Bounds on the magnetization curve of the spin-1 Heisenberg antiferromagnet on the triangular lattice

Spins 1 sit on the infinite triangular lattice. Its 2D cell has one site (A), and A(1,0) is A shifted by (1,0) cells. Each cell's three bonds are equivalent, with J = 1: A–A(1,0), A–A(0,1), A–A(1,−1).
H = Σ J Sᵢ·Sⱼ − h Σ Sᶻᵢ counts each bond once, with ħ = 1. Bound the ground-state energy per site e at every h ≥ 0, and the field h* at which all spins become polarized.

Decimal bounds and ranges are rounded outwards (lower ends down, upper ends up). Gaps come from the rounded bounds.

Let c be the mean of ⟨S·S⟩ over the bonds, and m that of ⟨Sᶻ⟩. Then e = 3c − hm. A piece with total spin T has Tᶻ ≤ T, so any rising line under its levels, plotted against T, is an operator inequality in Tᶻ. Averaged over the piece's symmetry copies, it holds for these means in any state. S₁, S₂, … are a piece's spins as listed, and a sum of spins shares its letter with its quantum number.

The bond A–A(1,0) has levels −2, −1, 1 at T = 0, 1, 2, so c ≥ max[−2, 2m − 2, 4m − 3].
(a) On the triangle {A, A(1,0), A(0,1)}, T = S₁+S₂+S₃ gives S₁·S₂ + S₁·S₃ + S₂·S₃ = (1/2)T(T+1) − 3. Its lowest level for each T is −3, −2, 0, 3 at T = 0, 1, 2, 3, and Tᶻ averages to 3m. So
  3c ≥ max[−3, 3m − 3, 6m − 4, 9m − 6].

Minimizing e under these, with c ≤ 1 and |m| ≤ 1, gives a broken line:
h | optimal c | optimal m | e ≥
0 to 3 | −1 | 0 | −3
3 to 6 | −2/3 | 1/3 | −2 − (1/3)h
6 to 9 | 0 | 2/3 | −(2/3)h
above 9 | 1 | 1 | 3 − h
As e is concave in h, and its slope is at least −1, only the corners need proof, each by a positive combination of the inequalities:
  h = 0: e = 3c ≥ −3
  h = 3: e = 3(c − m) ≥ −3
  h = 6: e = 3(c − 2m) ≥ −4
  h = 9: e = 3(c − 3m) ≥ −6

Trial states give upper bounds. In the cone state the spins have an azimuth advancing by 120° and 240° per cell along the axes, and one polar angle θ. So e ≤ −(3/2) sin²θ + 3 cos²θ − h cos θ, which is least at cos θ = (1/9)h, up to 1.
State 1 has all spins up: c = 1 and m = 1, so e ≤ 3 − h.

The pieces are added one at a time below. Gaps are relative to 1.500, the size of the trial energy at h = 0. The last column is what the inequalities allow once e is at most the trial energy, before that is rounded.
h | e ≥ from bonds | with (a) | e ≤ | gap | m over its saturated value
0 | −6.000 | −3.000 | −1.500 (cone) | 100% | ≤ 0.42
2 | −6.000 | −3.000 | −1.722 (cone) | 85% | ≤ 0.57
4 | −6.000 | −3.334 | −2.388 (cone) | 63% | ≤ 0.73
6 | −6.000 | −4.000 | −3.500 (cone) | 33% | 0.16 to 0.84
8 | −7.000 | −5.334 | −5.055 (cone) | 19% | 0.52 to 0.95

Above h = 9 the lower bound equals the polarized state's energy, so h* ≤ 9. The cone is lower than that state up to h = 9. So h* = 9 exactly.